Two electrons in a triple well, in one dimension

Two electrons (ħ = m = 1) move in the continuum on the whole line, in the potential v(x) = −3 exp(−(x + 3)²) − 4 exp(−x²) − 3 exp(−(x − 3)²). They have the softened Coulomb repulsion w(r) = 0.5/√(r² + 0.25). E is the lowest singlet, and E′ the lowest triplet.

Bounds, including those on v, orbital energies and Onsager's cost, are rounded outwards (lower ones down, upper ones up). Gaps and the percentage recovered come from the printed numbers.

Cutting the line at ±7 with Neumann conditions can only lower E, and v ≥ −0.001 outside. With one or two electrons out there, their repulsion dropped and the rest bounded as below, the energy is at least −2.791 − 0.001 = −2.792 or −2 × 0.001 = −0.002. So a lower bound for |x| < 7 holds on the whole line, up to −2.792.

Inside the cuts, orbitals 1 to 7 have energies of at least −2.791, −1.984, −1.972, −0.913, −0.417, −0.181, 0.113. Dropping w gives E ≥ −2 × 2.791 = −5.582.

Onsager: w is positive definite, so the two electrons with countercharges 0.2, 1.3 and 0.2 at −3, 0 and 3 have energy ≥ 0, self-terms included. In place of their repulsion, v gains 0.2w(|x + 3|) + 1.3w(|x|) + 0.2w(|x − 3|), at a cost of ½(2 + 0.2² + 1.3² + 0.2²)w(0) + 0.52w(3) + 0.04w(6) ≤ 1.974. The new levels inside the cuts give E ≥ −2 × 1.728 − 1.974 = −5.430, recovering 22% of w's effect (about 0.685).

A preliminary trial state gives E ≤ −4.89. Bazley's inequality w ≥ P[P(w + c)⁻¹P]⁻¹P − c holds for any projection P and shift c > 0. If P keeps the orbital products with energy under the cutoff −4.89 + c, all others stay at or above −4.89, and a finite matrix gives the bound. For the orbitals (1,1) alone, ⟨w⟩ ≈ 0.703 would become 1/1.375 − 0.1 ≈ 0.627 at c = 0.1. The cutoff −4.79 keeps one singlet and gives −4.954. The best trial state's main configurations in the first eight orbitals have these uncertified weights.
orbitals | energy | in that matrix's lowest state | in the best trial state (hard-wall orbitals)
(1,1) | −2 × 2.791 = −5.582 | 1.0000 | 0.9731
(1,3) | −2.791 − 1.972 = −4.763 | left out | 0.0239
(1,5) | −2.791 − 0.417 = −3.208 | left out | 0.0009
(4,4) | −2 × 0.913 = −1.826 | left out | 0.0006
(1,7) | −2.791 + 0.113 = −2.678 | left out | 0.0004
all others | – | under 0.0005 | 0.0011

Rayleigh–Ritz with walls at ±7 gives upper bounds, and gaps are relative to w's effect, 0.685.
c | cutoff | Neumann states | lower | upper | gap | time
0.1 | −4.79 | 1 | −4.954 | −4.877 | 11% | 30 ms
1.5 | −3.39 | 7 | −4.908 | −4.886 | 3.2% | 30 ms
3 | −1.89 | 18 | −4.8997 | −4.8901 | 1.4% | 40 ms
5 | 0.11 | 48 | −4.8978 | −4.8952 | 0.38% | 30 ms
10 | 5.11 | 135 | −4.89698 | −4.89655 | 0.063% | 40 ms
30 | 25.11 | 458 | −4.896845 | −4.896832 | 0.0019% | 0.19 s
So −4.896845 ≤ E ≤ −4.896832. The trial state has ⟨w⟩ ≈ 0.654 and largest natural occupations 1.997, 0.002, 0.001, under 0.001, with 0.04, 1.92 and 0.04 electrons nearest to x = −3, 0 and 3.

The same method encloses the other state.
state | bound without w (inside the cuts) | main orbitals and weight | lower | upper | minus E
lowest triplet | −4.775 | (1,2), over 99% | −4.5960556 | −4.5960467 | [0.3007764, 0.3007983]

Other repulsions give:
w | E | E′ − E
0.05/√(r² + 0.25) | [−5.51067, −5.51066] | [0.75515, 0.75518]
0.125/√(r² + 0.25) | [−5.40600, −5.40599] | [0.67731, 0.67734]
0.25/√(r² + 0.25) | [−5.23322, −5.23321] | [0.54901, 0.54903]
0.75/√(r² + 0.25) | [−4.60032, −4.60029] | [0.09140, 0.09145]